Testing a 2-RDM bound against second-order perturbation theory: two O–O σ bonds and four lone pairs of the molecule O=COOO with its O3–O4–O5 angle at 85°

The molecule CH₂O₄ (SMILES O=COOO, with its heavy atoms numbered from the left), with its O3–O4–O5 angle set to 85°. Bond lengths in Å: O3–O4 1.43; O4–O5 1.37. We keep 12 electrons in 8 localized RHF/6-31G orbitals, and freeze the other 28. Filled in the mean field: 1 = σ(O4–O5), 2 = s(O4), 3 = σ(O3–O4), 4 = p(O3), 5 = p(O5), 6 = p(O4). Empty: 7 = σ*(O3–O4), 8 = σ*(O4–O5).

H = Σ h_pq E_pq + ½ Σ (pq|rs)(E_pq E_rs − δ_qr E_ps), where E_pq = a_p†a_q + b_p†b_q, and a and b annihilate up and down electrons. Our bounds are for this finite model, defined by these rounded integrals, with h_pq = h_qp, (pq|rs) = (qp|rs) = (rs|pq) and all others zero. Repulsion integrals under 15 were replaced by their mean field. All energies are in millihartree.
h11 = −6702, h22 = −6721, h33 = −6451, h44 = −4911, h55 = −5008, h66 = −6466, h77 = −5885, h88 = −5768, h12 = −358, h13 = −250, h14 = −77, h15 = −86, h16 = −3, h17 = 62, h18 = −672, h23 = −315, h24 = 19, h25 = 22, h27 = 174, h28 = −159, h34 = −81, h35 = −155, h36 = −2, h37 = 644, h38 = −69, h45 = −73, h46 = −29, h48 = 23, h56 = 6, h57 = 94, h78 = −53
(11|11) = 763, (11|22) = 564, (11|33) = 477, (11|44) = 312, (11|55) = 568, (11|66) = 605, (11|77) = 501, (11|88) = 715, (22|22) = 883, (22|33) = 536, (22|44) = 302, (22|55) = 314, (22|66) = 773, (22|77) = 594, (22|88) = 563, (33|33) = 720, (33|44) = 562, (33|55) = 320, (33|66) = 560, (33|77) = 689, (33|88) = 458, (44|44) = 746, (44|55) = 279, (44|66) = 323, (44|77) = 545, (44|88) = 301, (55|55) = 797, (55|66) = 341, (55|77) = 322, (55|88) = 599, (66|66) = 824, (66|77) = 599, (66|88) = 581, (77|77) = 705, (77|88) = 485, (88|88) = 720
(12|12) = 45, (13|13) = 19, (15|15) = 28, (16|16) = 37, (17|17) = 20, (18|18) = 226, (23|23) = 45, (26|26) = 139, (27|27) = 74, (28|28) = 61, (34|34) = 29, (36|36) = 28, (37|37) = 226, (38|38) = 15, (47|47) = 24, (58|58) = 29, (67|67) = 29, (68|68) = 27, (78|78) = 20
(11|12) = 55, (11|13) = 22, (11|18) = 24, (11|28) = 70, (11|34) = 18, (11|35) = 16, (11|37) = −129, (11|38) = 23, (22|17) = 20, (22|18) = 199, (22|27) = 36, (22|28) = −48, (22|37) = −201, (22|38) = −19, (22|57) = −16, (22|78) = 32, (33|13) = 29, (33|15) = 18, (33|17) = −24, (33|18) = 114, (33|23) = 48, (33|27) = −71, (33|37) = 19, (33|57) = −26, (44|15) = 17, (44|17) = −18, (44|18) = 24, (44|27) = −54, (44|37) = 181, (44|48) = −23, (44|57) = −20, (55|18) = −179, (55|28) = 57, (55|34) = 17, (55|37) = −28, (55|38) = 22, (55|57) = 46, (66|12) = 31, (66|13) = 19, (66|18) = 192, (66|23) = 27, (66|35) = 15, (66|37) = −189, (66|57) = −16, (77|13) = 21, (77|17) = −17, (77|18) = 135, (77|23) = 30, (77|27) = −50, (77|57) = −27, (88|12) = 31, (88|28) = 53, (88|37) = −127, (88|38) = 19, (88|57) = 15
(12|18) = 23, (12|27) = 18, (12|28) = 48, (13|17) = −18, (13|78) = −17, (15|58) = −26, (16|26) = 36, (16|68) = 29, (17|27) = 15, (17|38) = −15, (17|78) = 19, (18|37) = −78, (18|57) = −26, (23|27) = −54, (23|28) = −16, (23|37) = −20, (26|36) = 28, (26|67) = −20, (26|68) = 23, (27|28) = 20, (34|47) = 25, (35|37) = −17, (36|67) = −26, (38|78) = −16

To see why a bound on the energy E of the lowest singlet is loose, we weaken the correlation. Let F = Σ ε_p n_p, where ε is the diagonal of the Fock matrix, and replace H by F + λ(H − F). Does the bound get the energy right to second order in λ, and which conditions make it do so? The variational 2-RDM (two-electron reduced density matrix) lower bound, or bootstrap, is a semidefinite program. Its unknowns are the one- and two-body moments (expectation values), and it minimizes ⟨H⟩ under conditions that the true state meets. The moments that it finds, the minimizer, need not be those of any state. They can be taken real, and averaged over spin rotations. We start with the sum rules ⟨N⟩ = 12, ⟨E_pq N⟩ = 12⟨E_pq⟩ and ⟨S²⟩ = 0, and with ⟨O†O⟩ ≥ 0 for every O that removes two electrons (the P condition), adds two (Q) or moves one (G). At each step we try further conditions, shortlist them by their results, and from that list keep the cheapest that gains at least half as much as the best, as λ → 0 when we aim at weak coupling and otherwise at λ = 1.

For orbital 1, say, α1 = a1†a1, β1 = b1†b1, α1′ = 1 − α1, n1 = E11, m1 = 2 − n1, S1 is its spin, and z1, s1 and d1 project on zero, single and double occupation. A configuration lists the number of electrons in each orbital. The upper bound comes from a trial state, here the lowest singlet eigenvector, at −41262.769. Its main configurations, with their weights rounded down, are 22222200 94.7%, 22022220 2.2%, 02222202 1.6%, 12122211 0.33%, 21122220 0.13%, 12221211 0.12%. Numbers are computed in floating point unless they are called proved. Proved bounds are rounded outwards. Unproved energies and gains can be off by 1 in their last digit, as we round them so that they add up. Working uses the printed numbers, an expectation value given without working uses the unrounded moments, and a 0 may be a small number rounded.

The ε_p = h_pp + Σ_i [2(pp|ii) − (pi|pi)], summed over filled i, are −1016, −1089, −942, −638, −595, −642, 242 and 308. The mean-field determinant has ⟨H⟩ = −41181.
Second-order perturbation theory lowers the energy by λ² times the sum over excitations of a squared matrix element divided by the rise in F. That is 226²/2368 ≈ 21.57 for 33→77, 226²/2648 ≈ 19.29 for 11→88, 4(15² − (−15)·(−78) + 78²)/2508 ≈ 8.20 for 13→78, 74²/2662 ≈ 2.06 for 22→77, 61²/2794 ≈ 1.33 for 22→88, 4·26²/2161 ≈ 1.25 for 15→78, 29²/1768 ≈ 0.48 for 66→77, 29²/1806 ≈ 0.47 for 55→88 and 1.46 for the rest, which add up to 56.11.

At λ = 1, ½ and ¼, the lowest singlet's energy less the determinant's, divided by λ², is −81.769, −65.098 and −60.035. The gaps that P, Q and G leave, divided by λ², are 4.306, 1.735 and 1.317. Their limit as λ → 0 comes from another semidefinite program, for the first- and second-order changes in the moments, and is 1.131. It isn't zero, so P, Q and G get even the second-order energy wrong.

Step 1. We aim at weak coupling, and look at λ = ¼, with the lowest eigenvector there as the trial state. We show a few of the moments, rounded, in units of 10⁻⁶. We mostly pick ones that differ a lot from the trial state's, or that a test below depends on.
moment | meaning | trial state | minimizer
z1 | σ(O4–O5) empty | 539 | 568
z5 | p(O5) empty | 20 | 32
m3n8 | holes in σ(O3–O4) times electrons in σ*(O4–O5) | 219 | 450
n7n8 | electrons in σ*(O3–O4) times electrons in σ*(O4–O5) | 257 | 605
E73² | a pair from σ(O3–O4) to σ*(O3–O4) | −52070 | −52882
E81² | a pair from σ(O4–O5) to σ*(O4–O5) | −46249 | −47098
E31E87 | electrons from σ(O4–O5) to σ(O3–O4) and from σ*(O3–O4) to σ*(O4–O5) | 956 | 1166
Against the trial state, the minimizer changes the terms of H that move no electrons by +0.090. Among the others, it saves most on moving a pair from σ(O4–O5) to σ*(O4–O5) (−0.048), then a pair from σ(O3–O4) to σ*(O3–O4) (−0.046), then a pair from σ(O4–O5) to σ*(O3–O4) (−0.017).
With K = n7 + n8 electrons excited, ⟨K(K − 1)⟩/⟨K⟩ would be 1 for double excitations alone. It is 1.00 in the trial state and 1.23 in the minimizer, whose excitations come in larger bunches.

To leading order, a double excitation's probability is the square of its amplitude, the moment that moves two electrons from given filled to given empty spin orbitals. So the sum of those squares, divided by half the number of excited electrons, should be at most 1 to that order. It is 0.998 in the trial state and 1.032 in the minimizer, which gets more amplitude than it pays for in excited electrons.

To find the numbered tests, we scan thousands of simple inequalities at the minimizer, and pick a few that it breaks, favouring short ones with a large estimated gain.

(1) An odd number of electrons in σ*(O3–O4) leaves a net spin. With Y = n7 − 1 and T = 2 S5 + S7, Y + 2Tz is odd, so its square is at least 1, and averaging over rotations gives 3Y² + 4T² ≥ 3.
⟨Y²⟩ = ⟨1 − n7 + 2 d7⟩ = 1000000 − 1841 + 2(812) = 999783
⟨T²⟩ = ⟨3 s5 + ¾ s7 + 4 S5·S7⟩ = 3(29) + ¾(217) + 4(−30) ≈ 130
⟨3Y² + 4T² − 3⟩ = 3(999783) + 4(130) − 3000000 = −131, which is impossible. The trial state gives 5.4.

Erdahl's T2 condition is ⟨O†O + OO†⟩ ≥ 0 for any sum O of products of a creator followed by two annihilators. The three-body terms cancel.
(2) This tests the amplitude for moving two electrons from σ(O4–O5) and σ*(O3–O4) to σ(O3–O4) and σ*(O4–O5) with the T2 operators u = b1†a1a8, v = b1†a3a7 and w = b3†a1a7, writing (u,v) for ⟨u†v + vu†⟩.
(u,u) = ⟨α1β1′α8 + α1′β1α8′⟩ = ⟨½ m1 − z1 + ⅔ S1·S8⟩ = ½(1357) − 568 + ⅔(−166) ≈ −0.2, which is already impossible
(v,v) = ⟨β1′α3α7 + β1α3′α7′⟩ = ⟨½ m3 − ¼ m1m3 + ¼ m1n7 − ¼ m3n7 + ⅓ S1·S3 + ⅓ S1·S7 + ⅓ S3·S7⟩ = ½(1606) − ¼(368) + ¼(500) − ¼(3030) + ⅓(−48) + ⅓(51) + ⅓(−134) ≈ 35
(w,w) = ⟨α1β3′α7 + α1′β3α7′⟩ = ⟨½ m1 − ¼ m1m3 − ¼ m1n7 + ¼ m3n7 + ⅓ S1·S3 + ⅓ S1·S7 + ⅓ S3·S7⟩ = ½(1357) − ¼(368) − ¼(500) + ¼(3030) + ⅓(−48) + ⅓(51) + ⅓(−134) ≈ 1175
(u,v) = ⟨a1†a8†a7a3⟩ = ⟨⅙ E13E87 − ⅙ E83E17⟩ = ⅙(128) − ⅙(126) ≈ 0.3
(u,w) = ⟨−a8†b3†b1a7⟩ = ⟨−⅓ E31E87 − ⅙ E81E37⟩ = −⅓(1166) − ⅙(−1365) ≈ −161
(v,w) = ⟨−a3†b3†b1a1⟩ = ⟨−½ E31²⟩ = −½(333) = −166.5
For O = 6u + 3v + w, (O,O) = 36(−0.2) + 9(35) + 1175 + 36(0.3) + 12(−161) + 6(−166.5) ≈ −1437, which is impossible. The trial state gives 365. Mixing in 1437/1802 ≈ 80% of the trial state would repair it, so alone it can close at most that much of the gap.

T1 is like T2, but for products of three annihilators. T2′ extends T2 by letting each of its two squares add its own single annihilators, on any of the same orbitals, to O. Braces limit O to some orbitals. Three sets in braces give the orbitals for each of O's three factors. Doublet or quartet limits O to that spin. We can ask that a few orbitals have a positive reduced density matrix, with only the electron numbers and spins that the other orbitals can complete. Its higher moments are new unknowns, shared with any other condition on those orbitals.
A condition's cost is its number of Lagrange multipliers: one for an equation or inequality, and r(r + 1)/2 for each spin block with r rows, which makes 6304 for P, Q and G.
Several candidates are chosen in advance, with each factor on all the filled or all the empty orbitals. They include two blocks of T2′ that we already expect, together, to get the second order right. To search for good orbitals for another condition, we estimate the gains of many choices at the λ that we look at, solve with up to three of the most promising, and list the best at that λ. Other candidates may just take the orbitals of a numbered test. In all we solve with 16 conditions, and list 13.
condition | cost | gap/λ² at 1 | at ½ | at ¼ | as λ → 0
(1) alone | 1 | 4.306 | 1.731 | 1.309 | 1.120
(2) alone | 1 | 4.274 | 1.487 | 1.044 | 0.914
T1 on {1,2,3,4,5,6}{7,8}{7,8} | 321 | 4.297 | 1.721 | 1.291 | 1.116
density matrix of {1,3,7,8} | 507 | 2.466 | 0.540 | 0.302 | 0.246
quartet T2 on {1,2,3,8}†{1,3,7,8}{2,3,7,8} | 820 | 3.059 | 0.773 | 0.380 | 0.207
T2′ on {1,2,3,4,5,6}†{7,8}{7,8} | 841 | 3.337 | 0.830 | 0.316 | 0.052
T1 on {1,3,5,7,8} | 875 | 4.201 | 1.636 | 1.202 | 1.020
T2′ on {1,3,8}†{1,7,8}{3,7,8} | 1446 | 3.639 | 1.021 | 0.563 | 0.410
T2 on {7,8}†{1,2,3,4,5,6}{1,2,3,4,5,6} | 3093 | 4.306 | 1.735 | 1.317 | 1.131
T2′ on {7,8}†{1,2,3,4,5,6}{1,2,3,4,5,6} | 4381 | 4.196 | 1.224 | 0.585 | 0.203
T2′ on {1,2,3,4,5,6}†{7,8}{7,8} plus T2′ on {7,8}†{1,2,3,4,5,6}{1,2,3,4,5,6} | 5222 | 3.326 | 0.817 | 0.305 | 0.000
T2 on {1,2,3,4,5,6}†{1,2,3,4,5,6}{7,8} | 13068 | 3.238 | 0.806 | 0.368 | 0.192
doublet T1 | 14196 | 3.498 | 1.145 | 0.788 | 0.633
The cheapest that gets the second order right, to these digits, is T2′ on {1,2,3,4,5,6}†{7,8}{7,8} plus T2′ on {7,8}†{1,2,3,4,5,6}{1,2,3,4,5,6}. We keep the density matrix of {1,3,7,8}.

Step 2. We aim at weak coupling, and look at λ = ¼, with the lowest eigenvector there as the trial state. The unit is now 10⁻⁷.
moment | meaning | trial state | minimizer
m2m5 | holes in s(O4) times holes in p(O5) | 1 | 474
m4m6 | holes in p(O3) times holes in p(O4) | 0 | 213
n7n8 | electrons in σ*(O3–O4) times electrons in σ*(O4–O5) | 2567 | 4007
S6·S8 | spin correlation of p(O4) and σ*(O4–O5) | 0 | −19
E71E72 | electrons from σ(O4–O5) to σ*(O3–O4) and from s(O4) to σ*(O3–O4) | −25605 | −49596

The ratio of squared amplitudes to excited pairs is now 1.008.

(3) This tests the amplitude for moving a pair from σ(O3–O4) to p(O3) with the T2 operators u = E43a6 and v = E34a6.
(u,u) = ⟨m4 − ½ m3m4 + ½ m3m6 − ½ m4m6 − 2 S3·S4⟩ = 295 − ½(2) + ½(4) − ½(213) − 2(−1) = 191.5
(v,v) = ⟨m3 − ½ m3m4 − ½ m3m6 + ½ m4m6 − 2 S3·S4⟩ = 15768 − ½(2) − ½(4) + ½(213) − 2(−1) = 15873.5
(u,v) = ⟨E43²⟩ = 1981
For O = 8u − v, (O,O) = 64(191.5) + 15873.5 − 16(1981) = −3566.5, which is impossible. The trial state gives 2515.

(4) The spin of σ*(O4–O5) can couple to p(O4) only while that holds one electron, and S6·S8 is −¾ in a singlet and ¼ in a triplet. So S6·S8 ≥ −¾ s6.
⟨¾ s6 + S6·S8⟩ = ¾(1) + (−19) = −18.25, which is impossible. The trial state gives 0.

We solve with 13 conditions, and list 10.
condition | cost | gap/λ² at 1 | at ½ | at ¼ | as λ → 0
(4) alone | 1 | 2.466 | 0.540 | 0.301 | 0.245
(3) with any coefficients | 3 | 2.466 | 0.540 | 0.300 | 0.246
T1 on {1,2,3,4,5,6}{7,8}{7,8} | 321 | 2.466 | 0.540 | 0.302 | 0.246
density matrix of {1,2,3,8} | 507 | 1.729 | 0.302 | 0.114 | 0.047
T2 on {7,8}†{1,2,3,4,5,6}{7,8} | 1476 | 2.466 | 0.540 | 0.282 | 0.201
T1 on {1,2,3}{1,2,5,7,8}{2,3,5,7,8} | 2143 | 2.361 | 0.475 | 0.263 | 0.214
T2′ on {1,2,3,5}†{2,5}{1,2,3,7} | 2891 | 2.357 | 0.458 | 0.216 | 0.145
T2 on {1,2,3,5,7,8}†{1,2}{3,7,8} | 3294 | 2.313 | 0.384 | 0.174 | 0.120
T2′ on {1,2,3,4,5,6}†{7,8}{7,8} plus T2′ on {7,8}†{1,2,3,4,5,6}{1,2,3,4,5,6} | 5222 | 1.968 | 0.362 | 0.118 | 0.000
T2 on {1,2,3,4,5,6}†{1,2,3,4,5,6}{7,8} | 13068 | 2.257 | 0.381 | 0.140 | 0.050
The cheapest that gets the second order right, to these digits, is T2′ on {1,2,3,4,5,6}†{7,8}{7,8} plus T2′ on {7,8}†{1,2,3,4,5,6}{1,2,3,4,5,6}. We keep the density matrix of {1,2,3,8}.

Step 3. We aim at full strength, and look at λ = 1. The unit is now 10⁻⁵.
moment | meaning | trial state | minimizer
z6 | p(O4) empty | 69 | 102
n7n8 | electrons in σ*(O3–O4) times electrons in σ*(O4–O5) | 804 | 1576
S5·S7 | spin correlation of p(O5) and σ*(O3–O4) | −148 | −297
S6·S7 | spin correlation of p(O4) and σ*(O3–O4) | 0 | −22
E81E73 | electrons from σ(O4–O5) to σ*(O4–O5) and from σ(O3–O4) to σ*(O3–O4) | 9900 | 10514
Against the trial state, the minimizer changes the terms of H that move no electrons by +4.59. Among the others, it saves most on moving two electrons from σ(O4–O5) and σ(O3–O4) to σ*(O3–O4) and σ*(O4–O5) (−0.95), then an electron from σ(O4–O5) to σ*(O4–O5) (−0.62), then a pair from s(O4) to σ*(O4–O5) (−0.53).

(5) An odd number of electrons in σ*(O3–O4) leaves a net spin. With Y = n7 − 1 and T = 2 S6 + S7, Y + 2Tz is odd, so 3Y² + 4T² ≥ 3.
⟨Y²⟩ = ⟨1 − n7 + 2 d7⟩ = 100000 − 6468 + 2(2775) = 99082
⟨T²⟩ = ⟨3 s6 + ¾ s7 + 4 S6·S7⟩ = 3(6) + ¾(917) + 4(−22) ≈ 618
⟨3Y² + 4T² − 3⟩ = 3(99082) + 4(618) − 300000 = −282, which is impossible. The trial state gives 11.2.

We solve with 8 conditions, and list 6.
condition | cost | gap/λ² at 1 | at ½ | at ¼ | as λ → 0
density matrix of {6,7} | 15 | 1.723 | 0.302 | 0.114 | 0.046
T2′ on {1,2,3,4,5,6}†{7,8}{7,8} | 841 | 1.604 | 0.264 | 0.078 | 0.000
T1 on {1,2,3,4,5,6}{1,2,3,4,5,6}{7,8} | 3093 | 1.729 | 0.302 | 0.114 | 0.047
T2 on {1,2,3,5,7}†{1,2,7}{3,5,7} | 4475 | 1.572 | 0.261 | 0.095 | 0.036
quartet T2 on {1,2,3,4,5,7,8}†{1,3,5,7,8}{2,3,5,7,8} | 5565 | 1.246 | 0.137 | 0.028 | 0.000
T2 on {1,2,3,4,5,6}†{1,2,3,4,5,6}{7,8} | 13068 | 1.658 | 0.266 | 0.090 | 0.016
The cheapest that gets the second order right, to these digits, is T2′ on {1,2,3,4,5,6}†{7,8}{7,8}. We keep quartet T2 on {1,2,3,4,5,7,8}†{1,3,5,7,8}{2,3,5,7,8}.

Step 4. We aim at full strength, and look at λ = 1.
moment | meaning | trial state | minimizer
m5 | holes in p(O5) | 400 | 608
m5m6 | holes in p(O5) times holes in p(O4) | 2 | 218
n7n8 | electrons in σ*(O3–O4) times electrons in σ*(O4–O5) | 804 | 1462
E65² | a pair from p(O5) to p(O4) | 90 | 130
E81E73 | electrons from σ(O4–O5) to σ*(O4–O5) and from σ(O3–O4) to σ*(O3–O4) | 9900 | 10397
Against the trial state, the minimizer changes the terms of H that move no electrons by +3.31. Among the others, it saves most on moving two electrons from σ(O4–O5) and σ(O3–O4) to σ*(O3–O4) and σ*(O4–O5) (−0.71), then an electron from σ(O3–O4) to σ*(O3–O4) (−0.49), then a pair from σ(O4–O5) to σ*(O4–O5) (−0.46).

(6) An orbital that is empty or doubly occupied acts as a spin ½ (Anderson's pseudospin), which adding a pair flips. W = ¼[(n5 − 1)(n6 − 1) + (E56² + E65²)] is a product of the pseudospins of p(O5) and p(O4). It is ¼ or −¾ if neither is singly occupied, and otherwise 0. So W ≤ ¼(1 − s5).
⟨¼(1 − s5) − W⟩ = ⟨¼ m6 + ½ z5 − ¼ m5m6 − ½ E65²⟩ = ¼(219) + ½(96) − ¼(218) − ½(130) = −16.75, which is impossible. The trial state gives 21.7.

We solve with 9 conditions, and list 7.
condition | cost | gap/λ² at 1 | at ½ | at ¼ | as λ → 0
density matrix of {5,6} | 15 | 1.239 | 0.137 | 0.028 | 0.000
density matrix of {3,5,6,7} | 507 | 1.139 | 0.108 | 0.021 | 0.000
T1 on {1,2,3,4,5,6}{1,2,3,4,5,6}{7,8} | 3093 | 1.246 | 0.137 | 0.028 | 0.000
T2′ on {7,8}†{1,2,3,4,5,6}{1,2,3,4,5,6} | 4381 | 1.246 | 0.137 | 0.028 | 0.000
T1 on {1,2,3,4,5,6,7} | 6958 | 1.185 | 0.136 | 0.028 | 0.000
T1 on {1,2,3,7,8}{1,2,3,7,8}{2,3,4,5,6,7,8} | 7490 | 1.240 | 0.137 | 0.028 | 0.000
T2 on {1,2,3,4,5,6}†{1,2,3,4,5,6}{7,8} | 13068 | 1.221 | 0.135 | 0.028 | 0.000
We keep the density matrix of {3,5,6,7}.

At λ = 1 the gap is now 1.139, and the error in the second-order energy has gone from 1.131 to 0.000. Leaving out each addition in turn would lose 0.325, 0.194, 0.473 and 0.107 at λ = 1. For comparison, P, Q and G would leave 3.498 with all of T1 at a cost of 15792, or 0.105 with all of T2′ at a cost of 164856.

For the conditions that we kept, the Lagrange multipliers write H as a constant plus terms with nonnegative expectation values (a sum-of-squares certificate, too long to print). Rounding them and the trial state, checking in exact arithmetic and rounding the result outwards proves −41263.909 ≤ E ≤ −41262.768.
Evaluating the certificate in the trial state shows where the remaining gap is, rounded so as to add up: 0.108 in P, 0.187 in Q, 0.477 in G, 0.100 in the density matrix of {1,3,7,8}, 0.066 in the density matrix of {1,2,3,8}, 0.186 in quartet T2 on {1,2,3,4,5,7,8}†{1,3,5,7,8}{2,3,5,7,8} and 0.015 in the density matrix of {3,5,6,7}.